Building the Kantorovich potential of four electrons on 11 sites of a square lattice

A finite lattice model has four electrons, at most two per site. The sites are A (2,0), B (3,0), C (2,1), D (3,1), E (0,2), F (1,2), G (2,2), H (1,3), J (2,3), K (0,4), L (1,4):

      A B
      C D
  E F G
    H J
  K L

The Coulomb pair energy 100/r is rounded to w = 100, 71, 50, 45, 35, 33, 32, 28, 24, 24, 22, 20 at squared distances r² = 1, 2, 4, 5, 8, 9, 10, 13, 17, 18, 20, 25. A pair on one site has w = 150. The mean occupations are ρ = A 0.3, B 0.2, C 0.3, D 0.2, E 0.3, F 0.6, G 0.4, H 0.6, J 0.4, K 0.2, L 0.5. A plan is a mixture of configurations (lists of occupied sites) with these means, and V is the least mean repulsion of any plan. No quantum state with these occupations has less.

The pair energies are
    A   B   C   D   E   F   G   H   J   K   L
A 150 100 100  71  35  45  50  32  33  22  24
B     150  71 100  28  35  45  28  32  20  22
C         150 100  45  71 100  45  50  28  32
D             150  32  45  71  35  45  24  28
E                 150 100  50  71  45  50  45
F                     150 100 100  71  45  50
G                         150  71 100  35  45
H                             150 100  71 100
J                                 150  45  71
K                                     150 100
L                                         150

Given any potential u on the sites, call a configuration's repulsion minus its sum of u its net energy. If c is the lowest of the 880 net energies, averaging gives V ≥ c + Σ u_i ρ_i. Start from the Fermi–Amaldi potential, 3/4 of Σ_j w_ij ρ_j, rounded: u = A 162, B 145, C 205, D 168, E 191, F 250, G 236, H 255, J 226, K 165, L 204. The lowest is AFJL, with c = 294 − 162 − 250 − 226 − 204 = −548, so V ≥ −548 + 852.8 = 304.8.

If every lowest configuration has at most k electrons in a set S, but ρ(S) > k, raising u on S by δ gains δ(ρ(S) − k), until a fuller configuration ties. Each step scans many sets for an S with a large gain. It lists the configurations that are lowest, then one that ties with them soonest and its present net energy.
1. S = CDH has ρ = 1.1 but gets none from AFJL. CFJL has 1 there, at 345 − 205 − 250 − 226 − 204 = −540, so δ = 8. Now u = (162, 145, 213, 176, 191, 250, 236, 263, 226, 165, 204), c = −548, V ≥ 313.6.
2. S = BEFHK has ρ = 1.9 but gets 1 from AFJL, CFJL. AGHK has 2 there, at 281 − 162 − 236 − 263 − 165 = −545, so δ = 3. Now u = (162, 148, 213, 176, 194, 253, 236, 266, 226, 168, 204), c = −551, V ≥ 316.3.
3. S = FH has ρ = 1.2 but gets 1 from AFJL, AGHK, BEGH, CFJL. DFHK has 2 there, at 320 − 176 − 253 − 266 − 168 = −543, so δ = 8. Now u = (162, 148, 213, 176, 194, 261, 236, 274, 226, 168, 204), c = −559, V ≥ 317.9.
4. S = ACDEHL has ρ = 2.2 but gets 2 from AFJL, AGHK, BEGH, CFJL, DFHK. AEGH has 3 there, at 309 − 162 − 194 − 236 − 274 = −557, so δ = 2. Now u = (164, 148, 215, 178, 196, 261, 236, 276, 226, 168, 206), c = −563, V ≥ 318.3.

The lowest configurations can now be mixed into ρ, and such a plan attains the bound:
probability | configuration | repulsion | sum of u
0.3 | CFJL | 71 + 50 + 32 + 71 + 50 + 71 = 345 | 908
0.2 | BEGH | 28 + 45 + 28 + 50 + 71 + 71 = 293 | 856
0.1 | AEGH | 35 + 50 + 32 + 50 + 71 + 71 = 309 | 872
0.1 | AFJL | 45 + 33 + 24 + 71 + 50 + 71 = 294 | 857
0.1 | AGHK | 50 + 32 + 22 + 71 + 35 + 71 = 281 | 844
0.1 | DFHK | 45 + 35 + 24 + 100 + 45 + 71 = 320 | 883
0.1 | DFHL | 45 + 35 + 28 + 100 + 50 + 100 = 358 | 921
Hence V = 0.3·345 + 0.2·293 + 0.1·309 + 0.1·294 + 0.1·281 + 0.1·320 + 0.1·358 = 318.3, which is 250.01 below the mean field, ½Σ_ij w_ij ρ_i ρ_j = 568.31. Relative to that 250.01, the gap was 5.4% initially, 1.9% after step 1, 0.80% after step 2 and 0.16% after step 3.

An error in the potential leaves the bound valid, at this price:
change | a lowest configuration | change in c | change in Σ u_i ρ_i | loss
u_F + 5 | AFJL | −5 | 3 | 2
u_F − 5 | AEGH | 0 | −3 | 3
u_L + 5 | AFJL | −5 | 2.5 | 2.5
u_L − 5 | AEGH | 0 | −2.5 | 2.5
u_J + 5 | AFJL | −5 | 2 | 3
u_J − 5 | AEGH | 0 | −2 | 2
u_C + 5 | CFJL | −5 | 1.5 | 3.5
u_C − 5 | AEGH | 0 | −1.5 | 1.5